Inner projections for two particles on a 3-sphere, with inverse-quartic repulsion

Two spin-½ fermions on the surface of a 3-sphere in ℝ⁴ have H = −½(∇₁² + ∇₂²) + V, with V = 2/r⁴ along the chord r, for unit radius. E is the second level of symmetry ³D°, whose states are functions of r times (x₁y₂ − x₂y₁)(z₁ + z₂) + (x₁z₂ − x₂z₁)(y₁ + y₂).

Bounds are rounded outwards (lower ones down, upper ones up). Gaps come from the printed numbers.

Write the state as f(r) times the free state with orbital momenta 1 and 2. On f, H = 11/2 + K + V, and means ⟨…⟩ have the weight r⁴(4 − r²)^(5/2) on [0, 2]. Here Krᵏ = ¼k(k + 10) rᵏ − k(k + 3) rᵏ⁻², so Kr = −4/r + (11/4)r and Kr² = −10 + 6r². Its levels are 0, 6, 14, 24, … ⟨Krᵏ⟩ = 0 and ⟨r⟩ = μ = (8192/2079)/π ≈ 1.254254 give ⟨r⁻¹⟩ = (11/16)μ, ⟨r²⟩ = 5/3, ⟨r³⟩ = (24/13)μ, ⟨r⁴⟩ = 10/3, ⟨r⁵⟩ = (256/65)μ, ⟨r⁶⟩ = 15/2, ⟨r⁷⟩ = (2048/221)μ and ⟨r⁸⟩ = 55/3.

Schwarz's inequality gives V ≥ |g⟩⟨g|/⟨g²/V⟩ for any g. Choosing g = (K − ε)f makes this weaker repulsion solvable: it lifts as many of K's levels above ε as the quadratic form G = ⟨fg⟩ + ⟨g²/V⟩ has negative directions. Try f = 1 − (3/5)r², with Kf = 6 − (18/5)r² and 1/V = r⁴/2:
⟨f²⟩ = ⟨1 − (6/5)r² + (9/25)r⁴⟩ = 1 − 2 + 6/5 = 1/5
⟨r⁴f²⟩ = ⟨r⁴ − (6/5)r⁶ + (9/25)r⁸⟩ = 10/3 − 9 + 33/5 = 14/15.
So G = (7/15)(ε − 6)² − (1/5)(ε − 6), negative from 6.000 to 6.429. Hence E − 11/2 ≥ 6.428.

At ε = 8.47, one of two levels must be lifted:
f = 1 − 3.427r + 1.932r²
g = 13.708/r − 27.79 + 19.60244r − 4.77204r²
⟨fg⟩ ≈ −0.26204
⟨g²/V⟩ ≈ 0.26097.
G ≈ −0.00107 < 0, so E − 11/2 ≥ 8.47. Bazley's projection on 2, 3, 4, 8 and 16 of K's eigenfunctions gives 6.823, 7.792, 8.325, 8.6289 and 8.63143.

Building f from the first n of 1, r, r², …, with Rayleigh–Ritz in the same, encloses E − 11/2. Gaps are relative to V's shift of this level, about 2.63.
n | lower | upper | gap | time
3 | 8.47 | 9.06 | 22% | 10 ms
4 | 8.612 | 8.698 | 3.3% | 20 ms
6 | 8.6257 | 8.6340 | 0.32% | 30 ms
8 | 8.6315 | 8.6331 | 0.061% | 30 ms
12 | 8.631739 | 8.631807 | 0.0026% | 80 ms
16 | 8.6317626 | 8.6317658 | 0.00012% | 0.11 s
24 | 8.631764671 | 8.631764694 | 8.7×10⁻⁷% | 0.26 s
So 14.131764671 ≤ E ≤ 14.131764694.